Heat-bath dynamics of the Blume–Emery–Griffiths chain

Each site of an infinite chain has a spin +, 0 or −. There may be no bond +− or −+. A configuration's weight has a factor 2 for each bond ++ or −−, 1/2 for each spin 0 and 2 for each spin +. At rate 1 each site is redrawn given all the others. Bound the generator's gap Δ in equilibrium.

All bounds are rounded outwards (lower ones down, upper ones up). The percentage width comes from the printed bounds.

Minus the generator is H = Σhᵢ, with projectors hᵢ = 1 − (conditional average over site i). In each context, with a dot for that site, the odds of +:0:− are
16:1:0 in +·+
8:1:0 in +·0 0·+
4:1:2 in 0·0
0:1:4 in 0·− −·0
0:1:8 in −·−
Elsewhere its value is forced.
The moves connect all fillings of 2 or more sites, so only constants are invariant.

Path coupling gives Δ ≥ κ if a one-site difference between two copies always heals faster, by κ, than it spreads. The same update rule extends to forbidden configurations, so the copies may pass through those. The difference heals at rate 1, and spreads at the total variation by which it shifts a neighbour's law. When the site beyond is +, 0, −, that is:
difference | either side | worst total
+/0 | 8/153, 20/63, 4/5 | 8/5
+/− | 16/17, 8/9, 8/9 | 32/17
0/− | 8/9, 4/7, 4/45 | 16/9
So κ = 1 − 32/17 = −15/17, which fails.

On 2 free sites (in parentheses) between fixed ones, the slowest blocks of H are
+(+0,00,0−)− (and 1 more with this spectrum): [[5,−5,0], [−40,76,−36], [0,−9,9]]/45, characteristic polynomial x(45x² − 90x + 13), eigenvalues 0, (15 − 4√10)/15, (15 + 4√10)/15
0(++,+0,0+,00,0−,−0,−−)0: [[70,−35,−35,0,0,0,0], [−280,415,0,−45,0,−90,0], [−280,0,415,−45,−90,0,0], [0,−180,−180,540,−90,−90,0], [0,0,−180,−45,477,0,−252], [0,−180,0,−45,0,477,−252], [0,0,0,0,−63,−63,126]]/315, eigenvalues 0, 53/315, 1 (×2), 577/315, 2 (×2)
0(+0,00,0−,−0,−−)− (and 1 more with this spectrum): [[135,−45,0,−90,0], [−180,522,−252,−90,0], [0,−63,315,0,−252], [−180,−45,0,505,−280], [0,0,−63,−35,98]]/315, characteristic polynomial x(x − 1)(x − 2)(175x² − 350x + 87), eigenvalues 0, (35 − 2√154)/35, 1, (35 + 2√154)/35, 2

The transfer matrix on +, 0, − is [[8,1,0], [4,1,2], [0,1,4]]/2. From x(2x² − 13x + 19) = 0 its top eigenvalue is (13 + √17)/4, with left vector (1, 0.1404, 0.06155) and right (1, 0.5616, 0.1231). Unrounded, these give P(++) = 0.860087, P(+0) = 0.060373, P(0+) = 0.060373, P(00) = 0.008476, P(0−) = 0.003716, P(−0) = 0.003716, P(−−) = 0.003259.

Upper bounds. A test function Σₓe^(ikx)uₓ gives Δ ≤ f/S, its Dirichlet form over its variance, per site. Below, [w] is 1 where the string w occurs and 0 elsewhere. For u = [−] at k = 0, f sums probability × rate × |change|² over one direction of each move that contributes: 0(−→+)0 0.00198 × 4/7 × 1; 0(−→0)0 0.00198 × 1/7 × 1; 0(−→0)− 0.00174 × 1/5 × 1; −(−→0)0 0.00174 × 1/5 × 1; −(−→0)− 0.00152 × 1/9 × 1. S is the Fourier sum of the covariances at all distances, and both come from unrounded values. The best few distinct bounds from each length of string, with k the best multiple of π/2 or π/3 for each u:
u | mean | covariance at distance 0, 1, … | k | S | f | Δ ≤
spin | 0.913 | 0.0930, 0.0289, 0.0150 | 0 | 0.2130 | 0.06605 | 0.311
[+] | 0.920 | 0.0732, 0.0128, 0.00666 | 0 | 0.1265 | 0.06151 | 0.487
[−] | 0.00697 | 0.00693, 0.00321, 0.00166 | 0 | 0.0203 | 0.00228 | 0.113
[+] − [0] | 0.848 | 0.274, 0.0289, 0.0150 | 0 | 0.3941 | 0.2438 | 0.619
[0−] | 0.00372 | 0.00370, −0.0000138, 0.0000876 | 0 | 0.004038 | 0.001583 | 0.393
[−−] | 0.00326 | 0.00325, 0.00151, 0.000701 | 0 | 0.00918 | 0.00137 | 0.150
[0−−] | 0.00174 | 0.00173, −3.01×10⁻⁶, −3.01×10⁻⁶ | 0 | 0.00180 | 0.000455 | 0.253
[−−−] | 0.00152 | 0.00152, 0.000709, 0.000330 | 0 | 0.004233 | 0.001042 | 0.247
Optimizing u on 2, 3, 4, 5, 6 sites (4, 10, 24, 58, 140 parameters, 0.1 s) gives Δ ≤ 0.0959, 0.0674, 0.0614, 0.0588, 0.0573 at k = 0.

Lower bounds. Let εₘ be the least nonzero level of m consecutive terms with the worst fixed boundary. Terms more than 1 apart commute, so their products are ≥ 0, and ‖h‖ ≤ 1. Squaring the block and adding its translates, as Knabe did, then gives Δ ≥ (mεₘ − 1)/(m − 1), which no length below makes positive. More flexibly, a semidefinite program makes Σᵢⱼhᵢhⱼ/(m − |i − j|) − γΣhᵢ/m + Y⊗1 − 1⊗Y ≥ 0 on the block, where Y acts on the excited states of m − 1 terms, within each class of strings that they connect. Over all translates Y cancels and only distant products are missing, so H² ≥ γH and Δ ≥ γ.
m | largest matrix | εₘ ≥ | that boundary | unknowns in Y | γ | seconds
2 | 7 | 0.1567 | +…− | 9 | fails (≈ −0.67) | 0.03
3 | 17 | 0.0820 | 0…0 | 79 | fails (≈ −0.11) | 0.03
4 | 41 | 0.0540 | 0…− | 528 | fails (≈ −0.013) | 0.1
5 | 99 | 0.0390 | 0…− | 3244 | 0.00530 | 7
6 | 239 | 0.0325 | 0…− | – | not run | 0.08

What mattered at m = 5. Each version of that inequality is limited by a worst block state (uncertified), whose products at distance 0, 1, … add up to about the best γ, in units of its energy. With Y = 0 it has 10, 25, 30, 25, 10% of its energy on successive terms (averaged over degenerate states), whereas Y forces equal shares.
version | % of its energy in the leading contexts | products by distance | γ
Y = 0 | 0·0: 39, 0·−: 12, −·0: 12, −·−: 11, the rest: 26 | 1.000, −1.266, 0.088, 0.006, 0.001 | none
no products beyond distance 1 | 0·0: 36, 0·−: 13, −·0: 13, +·0: 12, the rest: 26 | 1.000, −1.218 | none
full | 0·0: 39, −·−: 12, 0·−: 12, −·0: 12, the rest: 25 | 1.0000, −1.0968, 0.0873, 0.0112, 0.0036 | 0.00530

So 0.00530 ≤ Δ ≤ 0.0573, a width of 91% of the upper bound.